How much do the electrons of Mo²⁰⁺ repel?

Mo²⁰⁺ (titanium-like molybdenum) has 22 electrons and a fixed nucleus, with H = Σᵢ(−½∇ᵢ² − 42/rᵢ) + W (continuum, nonrelativistic, atomic units), where W sums 1/rᵢⱼ over 231 pairs. Bound ⟨W⟩ and ⟨Σ1/rᵢ⟩ in an exact ground state, of energy E.

Bounds are rounded outwards (lower ones down, upper ones up). The gap and percentages come from the printed numbers.

The Hartree–Fock determinant [Ar] 3d⁴ ⁵D gives E ≤ −3758.3. So for any number t, a lower bound L on H + tW gives, in the ground state, t⟨W⟩ ≥ L − E ≥ L + 3758.3. Smearing the 22 electrons to Gaussians of width s lowers their repulsion, and their difference from a screening charge (charges q shaped like exp(−r²/a²)) has a positive Coulomb energy. Dropping that square gives Onsager's inequality W ≥ Σᵢu(rᵢ) − D, with u(r) = maxₛ[Σq erf(r/√(a² + s²))/r − 1/(√(2π)s)] and D = ΣΣqq′/√(π(a² + a′²)). That leaves independent electrons, whose lowest levels we add up. At t = 0, (q, a) = (1.9, 0.038), (6.7, 0.11), (13.3, 0.34) gives D ≤ 896.41 (the unrounded sum of self-energies near 37.9, 163, 208 and cross terms near 123, 83.3, 281). At a few radii, with one term for each Gaussian and the smeared electron's self-energy last, adding the terms as rounded:

r | best s | u(r) | screened charge 42 − ru
0.02 | 0.026 | 44 + 66 + 44 − 15 = 139 | 39.2
0.05 | 0.033 | 31.9 + 61.9 + 43.6 − 12.1 = 125.3 | 35.7
0.1 | 0.050 | 18.5 + 50.8 + 42.5 − 8.0 = 103.8 | 31.6
0.2 | 0.086 | 9.5 + 32.1 + 38.6 − 4.6 = 75.6 | 26.9
0.5 | 0.19 | 3.80 + 13.38 + 24.75 − 2.10 = 39.83 | 22.1
1 | 0.45 | 1.90 + 6.68 + 13.14 − 0.89 = 20.83 | 21.2

Lower bounds on the filled levels of −½∇² − 42/r + u are 1s² −750.53, 2s² −129.85, 2p⁶ −122.79, 3s² −41.51, 3p⁶ −38.78, 3d⁴ −33.94, so E ≥ −2948.96 − 896.41 ≥ −3845.4. That gap, 87.1 or 2.3% of the upper bound's size, gets divided by t, so t can't be small, while a large t distorts the atom.

The ground state's kinetic energy is |E| (virial theorem), so rescaling it gives the sharper 2|E| − t⟨W⟩ ≤ 2√(|E||L|). As |E| − √(|E||L|) grows with |E| here, 3758.3 may stand for |E|. The table shows both versions.

t | L | ⟨W⟩, plain | ⟨W⟩, rescaled
−1 | −4704.0 | ≤ 946 | ≤ 893
−0.95 | −4657.2 | ≤ 947 | ≤ 896
−0.7 | −4428.3 | ≤ 958 | ≤ 918
−0.5 | −4253.0 | ≤ 990 | ≤ 959
−0.2 | −4003.0 | ≤ 1224 | ≤ 1205
0.2 | −3695.0 | ≥ 316 | ≥ 317
0.5 | −3484.1 | ≥ 548 | ≥ 558
0.7 | −3353.6 | ≥ 578 | ≥ 594
1 | −3177.0 | ≥ 581 | ≥ 605
1.5 | −2942.8 | ≥ 543 | ≥ 576
2 | −2761.8 | ≥ 498 | ≥ 536

At t = −1, the repulsion is gone, and L = −42²(2/2 + 8/8 + 12/18). Hence ⟨W⟩ ≤ 2(3758.3 − √(3758.3 × 4704.0))/(−1) ≤ 893.

At t = 1, with u and D multiplied by 2, (q, a) = (2.3, 0.042), (7.6, 0.14), (11, 0.58) gives 2D ≤ 1280.42 (the unrounded sum of self-energies near 100, 329, 166 and cross terms near 270, 98.2, 316) and, per electron, the lower bounds 1s² −663.27, 2s² −73.28, 2p⁶ −62.06, 3s² −8.33, 3p⁶ −5.27, 4s² −0.83, 3d² −0.57, so H + tW ≥ −1896.54 − 1280.42 ≥ −3177.0. Hence ⟨W⟩ ≥ 2(3758.3 − √(3758.3 × 3177.0))/1 ≥ 605.

So 605 ≤ ⟨W⟩ ≤ 893, around the determinant's 840. The width is 34% of that value and 3.3 times the energy gap, and rescaling removed 21% of the plain interval. The virial theorem also gives 42⟨Σ1/rᵢ⟩ = ⟨W⟩ + 2|E|, so ⟨Σ1/rᵢ⟩ is between (605 + 7516.6)/42 ≥ 193.3 and (893 + 7690.8)/42 ≤ 204.4. The determinant has 2 × 41.49 + 2 × 9.42 + 6 × 9.38 + 2 × 3.51 + 6 × 3.43 + 4 × 3.32 ≈ 199.0, subshell by subshell. The ratio of repulsion to nuclear attraction, ⟨W⟩/(⟨W⟩ + 2|E|), lies between 0.072 and 0.107.